The saturation field of the spin-(3/2, 1) Heisenberg sawtooth chain with biquadratic exchange

Each cell n ∈ ℤ has spins aₙ and bₙ of lengths 3/2 and 1 (ħ = 1), and

H = H₀ − h Sᶻ_total, with H₀ = Σₙ [aₙ·bₙ + bₙ·aₙ₊₁ + 1.5 aₙ·aₙ₊₁ − 0.5 [(aₙ·bₙ)² + (bₙ·aₙ₊₁)²] − 0.75 (aₙ·aₙ₊₁)²].

Bracket h_sat, the least h at which the polarized state is a ground state.

Bounds, and their ratios to the one-magnon threshold h₁, are rounded outwards (lower ones down, upper ones up). Those ratios and the excesses come from the printed numbers.

The polarized state has ⟨H₀⟩ = 2 × 3/2 + 1.5 × 9/4 − 2 × 0.5 × 9/4 − 0.75 × 81/16 = 21/64 per cell. A magnon (one spin lowered by a step) of momentum k costs an eigenvalue of h + T, where the Hermitian matrix T has

T_aa = −2.625 + 1.125 cos k, T_bb = −2.25, T_ab = 0.375√6 (1 + e^(−ik)).

With u = cos k, det(h + T) = (h − 3.75)(h + 1.125u − 1.125). The largest root in h is the same at every k (a flat band). Below it a magnon lowers the energy, so h_sat ≥ h₁ = 3.75.

N magnons that change H₀ by E prove h_sat ≥ −E/N. A site named twice is lowered twice. On Bloch sums of the magnon pairs a₁a₁, a₁b₁, a₁a₂ and b₁b₁ with momentum 0, H₀ changes by [[−15.25, 1.25√2, 3.75√3, −√3], [1.25√2, −5.125, 0.375√6, 0.875√6], [3.75√3, 0.375√6, −7.875, 0], [−√3, 0.875√6, 0, −7.5]], with lowest level at most −19.3549, so h_sat ≥ 9.6774, above h₁. Each row below limits the span from the first magnon to the last, in sites ordered a₁, b₁, a₂, …, which cramps the larger N.

N | greatest span | states | momentum | mean span | h_sat ≥ | above h₁?
2 | 48 | 98 | 0 | 0.5 | 9.7662 | yes
3 | 24 | 649 | π | 0.9 | 11.0223 | yes
4 | 12 | 884 | 0 | 4.9 | 9.7888 | yes
5 | 8 | 856 | π | 5.5 | 10.2580 | yes
6 | 6 | 605 | 0 | 5.0 | 10.0620 | yes

The three magnons favour a₁a₁a₁ (57%), a₁a₁a₂ (18%) and a₁a₂a₂ (18%), with the rest spread over other configurations.

From above, H is the sum of the translates of

K = a₁·b₁ + b₁·a₂ + (3/2) a₁·a₂ − (1/2) [(a₁·b₁)² + (b₁·a₂)²] − (3/4) (a₁·a₂)² − h[(1/2) (aᶻ₁ + aᶻ₂) + bᶻ₁],

whose polarized state lies below all its states with 1, 2, 3 and 4 magnons beyond h ≈ 3.750, 11.296, 12.752 and 7.696 respectively (no larger number needs more than the highest of these), so h_sat ≤ 12.752. Longer runs of sites, and added terms that cancel between translates, give these upper bounds:

best cluster tried of each length | equal shares | best terms added | excess over 11.0223 | time
a₁b₁a₂ | 12.752 | 12.752 | 16% | 0.09 s
a₁…b₂ | 13.166 | 12.735 | 16% | 0.2 s
a₁…a₃ | 14.903 | 11.604 | 5.3% | 0.7 s
a₁…b₃ | 14.462 | 11.598 | 5.2% | 7 s

So 11.0223 ≤ h_sat ≤ 11.598, which is 2.9 to 3.1 times h₁. The lower bound comes from the row with N = 3 and greatest span 24, and the upper from the row a₁…b₃, by separate certificates that are not printed.

With coupling g on (aₙ·aₙ₊₁)², and 2, 3 and 4 magnons kept within spans of only 32, 16 and 10 sites, which can understate or hide their binding:

g | h₁ | reached at | from 2 to 4 magnons | best upper bound on a₁…a₃
−0.375 | 7.125 | k = π | 9.7445 (N = 3) | 10.1985
−1.125 | 3.75 | k = 0 | 12.3985 (N = 3) | 13.0465
−1.5 | 3.75 | k = 0 | 13.8044 (N = 3) | 14.5083
−2.25 | 3.75 | k = 0 | 16.6507 (N = 3) | 17.4577
−3 | 3.75 | k = 0 | 19.5166 (N = 3) | 20.4237